Anticommuting sets for the Majorana–Hubbard model on a graph of six sites and eight bonds

The γᵢ are Hermitian, with γᵢγⱼ + γⱼγᵢ = 2δᵢⱼ, and act on 8 states, of both fermion parities. A string is a Hermitian product such as iγ₁γ₂, and squares to 1. Enclose the lowest eigenvalue E₀ of
  (a) H = 3iγ₁γ₂ + 2iγ₁γ₃ + 2iγ₁γ₄ + 3iγ₂γ₅ + 3iγ₃γ₄ + 2iγ₃γ₅ + 2iγ₄γ₅ + 3iγ₅γ₆ − γ₁γ₂γ₃γ₅ − γ₁γ₂γ₄γ₅
  (b) H = −iγ₁γ₂ + 2iγ₁γ₃ + 2iγ₁γ₄ + 3iγ₂γ₅ + 3iγ₃γ₄ − iγ₃γ₅ − iγ₄γ₅ + 3iγ₅γ₆ − γ₁γ₂γ₃γ₅ − γ₁γ₂γ₄γ₅

Bounds are rounded outwards (lower ones down, upper ones up). Percentages come from the rounded numbers as printed.

(a) Giving each term its own lowest eigenvalue, E₀ ≥ −22. These terms anticommute:
  iγ₁γ₂ with iγ₁γ₃, iγ₁γ₄, iγ₂γ₅
  iγ₁γ₃ with iγ₁γ₄, iγ₃γ₄, iγ₃γ₅, γ₁γ₂γ₄γ₅
  iγ₁γ₄ with iγ₃γ₄, iγ₄γ₅, γ₁γ₂γ₃γ₅
  iγ₂γ₅ with iγ₃γ₅, iγ₄γ₅, iγ₅γ₆
  iγ₃γ₄ with iγ₃γ₅, iγ₄γ₅, γ₁γ₂γ₃γ₅, γ₁γ₂γ₄γ₅
  iγ₃γ₅ with iγ₄γ₅, iγ₅γ₆, γ₁γ₂γ₄γ₅
  iγ₄γ₅ with iγ₅γ₆, γ₁γ₂γ₃γ₅
  iγ₅γ₆ with γ₁γ₂γ₃γ₅, γ₁γ₂γ₄γ₅
  γ₁γ₂γ₃γ₅ with γ₁γ₂γ₄γ₅
A sum Σ aP of mutually anticommuting strings squares to Σ a², so it is at least −√(Σ a²). Splitting the terms into such groups,
  3iγ₁γ₂ + 2iγ₁γ₃ + 2iγ₁γ₄ ≥ −√(9 + 4 + 4) = −√17
  3iγ₃γ₄ − γ₁γ₂γ₃γ₅ − γ₁γ₂γ₄γ₅ ≥ −√(9 + 1 + 1) = −√11
  3iγ₂γ₅ + 2iγ₃γ₅ + 2iγ₄γ₅ + 3iγ₅γ₆ ≥ −√(9 + 4 + 4 + 9) = −√26
and E₀ ≥ −√11 − √17 − √26 ≥ −12.5388.

Putting a = ⟨P⟩ gives Σ⟨P⟩² ≤ 1 on any such set. These inequalities can be added with weights, even where the sets overlap. The weighted sets
  4 × {iγ₁γ₂, iγ₁γ₃, iγ₁γ₄}
  1 × {iγ₁γ₂, iγ₂γ₅}
  3 × {iγ₁γ₄, iγ₃γ₄, iγ₄γ₅, γ₁γ₂γ₃γ₅}
  3 × {iγ₁γ₃, iγ₃γ₄, iγ₃γ₅, γ₁γ₂γ₄γ₅}
  6 × {iγ₂γ₅, iγ₃γ₅, iγ₄γ₅, iγ₅γ₆}
add up to 5⟨iγ₁γ₂⟩² + 7⟨iγ₁γ₃⟩² + 7⟨iγ₁γ₄⟩² + 7⟨iγ₂γ₅⟩² + 6⟨iγ₃γ₄⟩² + 9⟨iγ₃γ₅⟩² + 9⟨iγ₄γ₅⟩² + 6⟨iγ₅γ₆⟩² + 3⟨γ₁γ₂γ₃γ₅⟩² + 3⟨γ₁γ₂γ₄γ₅⟩² ≤ 17. By Cauchy–Schwarz, with each squared coupling divided by its coefficient in that sum,
  ⟨H⟩² ≤ 17·(9/5 + 4/7 + 4/7 + 9/7 + 9/6 + 4/9 + 4/9 + 9/6 + 1/3 + 1/3) = 47039/315,
so E₀ ≥ −12.2201.

For an upper bound, start from the state with iγ₁γ₂ = iγ₃γ₄ = iγ₅γ₆ = −1. With c = cos θ and s = sin θ, U = exp(iθG/2) has U†PU = cP + i·sPG if P anticommutes with G. Apply U in turn for
  G = iγ₂γ₆, c₁ = 15/17, s₁ = 8/17
  G = iγ₁γ₄, c₂ = 12/13, s₂ = 5/13
  G = iγ₁γ₃, c₃ = 12/13, s₃ = −5/13
Only products of the fixed strings have nonzero means in the starting state, so ⟨iγ₁γ₂⟩ = −c₁c₂c₃ = −2160/2873, ⟨iγ₁γ₃⟩ = −s₂ = −5/13, ⟨iγ₁γ₄⟩ = c₂s₃ = −60/169, ⟨iγ₂γ₅⟩ = −s₁ = −8/17, ⟨iγ₃γ₄⟩ = −c₂c₃ = −144/169, ⟨iγ₃γ₅⟩ = ⟨iγ₄γ₅⟩ = 0, ⟨iγ₅γ₆⟩ = −c₁ = −15/17, ⟨γ₁γ₂γ₃γ₅⟩ = s₁s₂ = 40/221, ⟨γ₁γ₂γ₄γ₅⟩ = −s₁c₂s₃ = 480/2873. This gives ⟨H⟩ = 3·(−2160/2873) + 2·(−5/13) + 2·(−60/169) + 3·(−8/17) + 3·(−144/169) + 3·(−15/17) − 40/221 − 480/2873 ≤ −10.6978.

Hence −12.2201 ≤ E₀ ≤ −10.6978, a gap of 14% of the trial energy's depth below the spectrum's mean (at 0). Numerically (uncertified) E₀ ≈ −10.7908, so the lower bound has 94% of the slack. In the numerical ground state the sets have Σ⟨P⟩² ≈ 0.73, 0.75, 0.87, 0.87, 1.00. Equality in the bound would need, among other things, ⟨iγ₁γ₂⟩ ≈ −0.83, ⟨iγ₃γ₅⟩ ≈ −0.31 and ⟨iγ₄γ₅⟩ ≈ −0.31, where that state has −0.67, −0.08 and −0.08.

(b) Term by term, E₀ ≥ −18. Grouping the terms,
  2iγ₁γ₃ + 2iγ₁γ₄ + 3iγ₃γ₄ ≥ −√(4 + 4 + 9) = −√17
  3iγ₂γ₅ − iγ₃γ₅ − iγ₄γ₅ + 3iγ₅γ₆ ≥ −√(9 + 1 + 1 + 9) = −2√5
  −γ₁γ₂γ₃γ₅ − γ₁γ₂γ₄γ₅ ≥ −√(1 + 1) = −√2
  −iγ₁γ₂ ≥ −1
and E₀ ≥ −1 − √2 − 2√5 − √17 ≥ −11.0095.

The weighted sets
  2 × {iγ₁γ₂, iγ₁γ₃, iγ₁γ₄}
  3 × {iγ₁γ₄, iγ₃γ₄, iγ₄γ₅, γ₁γ₂γ₃γ₅}
  3 × {iγ₁γ₃, iγ₃γ₄, iγ₃γ₅, γ₁γ₂γ₄γ₅}
  6 × {iγ₂γ₅, iγ₃γ₅, iγ₄γ₅, iγ₅γ₆}
add up to 2⟨iγ₁γ₂⟩² + 5⟨iγ₁γ₃⟩² + 5⟨iγ₁γ₄⟩² + 6⟨iγ₂γ₅⟩² + 6⟨iγ₃γ₄⟩² + 9⟨iγ₃γ₅⟩² + 9⟨iγ₄γ₅⟩² + 6⟨iγ₅γ₆⟩² + 3⟨γ₁γ₂γ₃γ₅⟩² + 3⟨γ₁γ₂γ₄γ₅⟩² ≤ 14. By Cauchy–Schwarz,
  ⟨H⟩² ≤ 14·(1/2 + 4/5 + 4/5 + 9/6 + 9/6 + 1/9 + 1/9 + 9/6 + 1/3 + 1/3) = 4718/45,
so E₀ ≥ −10.2394.

For an upper bound, start from the state with iγ₁γ₂ = 1, iγ₃γ₄ = iγ₅γ₆ = −1. Apply U in turn for
  G = iγ₁γ₅, c₁ = 4/5, s₁ = 3/5
  G = iγ₁γ₃, c₂ = 4/5, s₂ = −3/5
  G = iγ₁γ₄, c₃ = 4/5, s₃ = 3/5
  G = iγ₂γ₆, c₄ = 40/41, s₄ = 9/41
Then ⟨iγ₁γ₂⟩ = c₁c₂c₃c₄ − s₁c₂c₃s₄ = 2128/5125, ⟨iγ₁γ₃⟩ = −c₂s₃ = −12/25, ⟨iγ₁γ₄⟩ = s₂ = −3/5, ⟨iγ₂γ₅⟩ = −s₁c₄ − c₁s₄ = −156/205, ⟨iγ₃γ₄⟩ = −c₂c₃ = −16/25, ⟨iγ₃γ₅⟩ = ⟨iγ₄γ₅⟩ = 0, ⟨iγ₅γ₆⟩ = −c₁c₄ + s₁s₄ = −133/205, ⟨γ₁γ₂γ₃γ₅⟩ = s₁c₂s₃c₄ + c₁c₂s₃s₄ = 1872/5125, ⟨γ₁γ₂γ₄γ₅⟩ = −s₁s₂c₄ − c₁s₂s₄ = 468/1025. This gives ⟨H⟩ = −2128/5125 + 2·(−12/25) + 2·(−3/5) + 3·(−156/205) + 3·(−16/25) + 3·(−133/205) − 1872/5125 − 468/1025 = −1957/205 ≤ −9.5463.

Hence −10.2394 ≤ E₀ ≤ −9.5463, a gap of 7.3% of the trial energy's depth below the spectrum's mean (at 0). Numerically E₀ ≈ −9.5797, so the lower bound has 95% of the slack. In the ground state the sets have Σ⟨P⟩² ≈ 0.73, 0.87, 0.87, 1.00. Equality in the bound would need, among other things, ⟨iγ₁γ₂⟩ ≈ 0.68, ⟨iγ₃γ₅⟩ ≈ 0.15 and ⟨iγ₄γ₅⟩ ≈ 0.15, where that state has 0.45, 0.02 and 0.02.